The best order of 6 unequal screened charges in a linear harmonic trap

6 classical particles move on the x axis: 3 of kind A (charge q = 3, trap energy 0.5x²), 1 of kind B (charge q = 4, trap energy 0.5x²), 1 of kind C (charge q = 6, trap energy 0.5x²) and 1 of kind D (charge q = 9, trap energy 0.5x²). A pair at distance r adds qq′ exp(−r)/r. Find the order in the ground state, and enclose its energy E₀.

Bounds, including the cost of other orders, are rounded outwards (lower ones down, upper ones up), and the closest rival's energy down and its slack up. Percentages come from the printed bounds.

Clusters first. Write each trap energy as kx²/2. The k total 6, so Lagrange's identity bounds the trap energy below by Σ_pairs kk′r²/12, and each pair can be minimized alone.
pair | number | energy | best r | minimum
AA | 3 | (1/12)r² + 9 exp(−r)/r | 2.496 | 0.8163
AB | 3 | (1/12)r² + 12 exp(−r)/r | 2.649 | 0.9051
AC | 3 | (1/12)r² + 18 exp(−r)/r | 2.871 | 1.0420
AD | 3 | (1/12)r² + 27 exp(−r)/r | 3.103 | 1.1932
BC | 1 | (1/12)r² + 24 exp(−r)/r | 3.035 | 1.1478
BD | 1 | (1/12)r² + 36 exp(−r)/r | 3.271 | 1.3095
CD | 1 | (1/12)r² + 54 exp(−r)/r | 3.516 | 1.4866
So E₀ ≥ 15.81. The sum of a triple's three such pair energies has the minimum (certified as below) AAA 3.259 (×1), AAB 3.457 (×3), AAC 3.762 (×3), AAD 4.096 (×3), BAC 3.971 (×3), BAD 4.311 (×3), CAD 4.641 (×3), CBD 5.120 (×1). Each pair lies in 4 triples, and dividing the total by 4 gives E₀ ≥ 20.27. The 15 clusters of 4, divided by 6, give 24.07. The 6 clusters of 5, divided by 4, give 27.42.

In a fixed order each pair energy is convex in x′ − x, so it lies above its tangent at trial positions, a constant force qq′ e⁻ʳ(1 + r)/r². The particles then decouple. With G the net force on one from the others, minimizing kx²/2 − Gx gives E ≥ E_trial − Σ (kx − G)²/(2k) for that whole order. Take CBAAAD at −3.688, −1.86, −0.554, 0.595, 1.788, 3.719. For each later particle, a row gives the distance, the pair energy and the force on that particle.
C₁ | 1.828, 2.1103, 3.2647 | 3.134, 0.25009, 0.3299 | 4.283, 0.058, 0.0715 | 5.476, 0.01376, 0.0163 | 7.407, 0.00443, 0.005
B₂ | 1.306, 2.48914, 4.3951 | 2.455, 0.4197, 0.5907 | 3.648, 0.08567, 0.1092 | 5.579, 0.02437, 0.0287
A₃ | 1.149, 2.48266, 4.6434 | 2.342, 0.36943, 0.5272 | 4.273, 0.08808, 0.1087
A₄ | 1.193, 2.28817, 4.2062 | 3.124, 0.38012, 0.5018
A₅ | 1.931, 2.02749, 3.0775
particle | G | kx | slack
C₁ | −3.6874 | −3.688 | 1.8×10⁻⁷
B₂ | −1.859 | −1.86 | 5.0×10⁻⁷
A₃ | −0.5543 | −0.554 | 4.5×10⁻⁸
A₄ | 0.5976 | 0.595 | 3.4×10⁻⁶
A₅ | 1.7814 | 1.788 | 2.2×10⁻⁵
D₆ | 3.7217 | 3.719 | 3.6×10⁻⁶
The rows' pair energies sum to 2.43658 + 3.01888 + 2.94017 + 2.66829 + 2.02749, and the trap adds 17.37490. The minimum for CBAAAD is therefore in [30.46628, 30.46632].

trial for CBAAAD | lower | upper | gap/E₀
equal spacing 1.5 from −3.75, matched to the equilibrium | −12 | 33 | 148%
equilibrium rounded to 0.1 | 30.04 | 30.49 | 1.5%
equilibrium rounded to 0.01 | 30.437 | 30.468 | 0.10%
equilibrium rounded to 0.001 | 30.466280 | 30.466311 | 0.00010%
Measured from the final upper bound, the cluster bounds leave 48%, 33%, 21% and 10%.

The closest rival, CAAABD, taken at −3.575, −1.86, −0.667, 0.482, 1.785, 3.835, has the unbalanced forces 0.0051, −0.0115, 0.0092, −0.0043, 0.0023, −0.0008, so it can't go below its energy less its slack, 30.5092 − 0.0002 = 30.509. Certifying all 60 orders (up to reflection) at their equilibria, in interval arithmetic, took 0.05 s. The table has the lowest 14 and the highest two.
rank | order | spacings | E, at least
1 | CBAAAD | 1.83, 1.31, 1.15, 1.19, 1.93 | 30.466308
2 | CAAABD | 1.71, 1.19, 1.15, 1.30, 2.05 | 30.5092
3 | CABAAD | 1.71, 1.30, 1.26, 1.19, 1.93 | 30.746
4 | CAABAD | 1.71, 1.19, 1.25, 1.30, 1.93 | 30.757
5 | BCAAAD | 1.78, 1.48, 1.15, 1.19, 1.93 | 31.66
6 | BAAACD | 1.50, 1.19, 1.14, 1.47, 2.23 | 31.89
7 | ACAABD | 1.63, 1.48, 1.14, 1.29, 2.04 | 32.45
8 | BACAAD | 1.49, 1.46, 1.42, 1.18, 1.92 | 32.47
9 | BAACAD | 1.50, 1.19, 1.42, 1.46, 1.92 | 32.53
10 | ABAACD | 1.47, 1.30, 1.14, 1.47, 2.23 | 32.64
11 | ACABAD | 1.63, 1.48, 1.25, 1.29, 1.92 | 32.72
12 | ACBAAD | 1.63, 1.59, 1.25, 1.18, 1.92 | 32.76
13 | AABACD | 1.36, 1.29, 1.25, 1.47, 2.22 | 33.00
14 | AAABCD | 1.36, 1.18, 1.24, 1.58, 2.22 | 33.09
59 | AADCBA | 1.32, 1.60, 1.89, 1.54, 1.43 | 38.64
60 | AACDBA | 1.33, 1.42, 1.89, 1.73, 1.42 | 38.69
The first equilibrium's energy is at most 30.466309. So 30.466308 ≤ E₀ ≤ 30.466309, and the ground state is CBAAAD. Any inequivalent order costs at least 0.042 more, about 0.14% of E₀.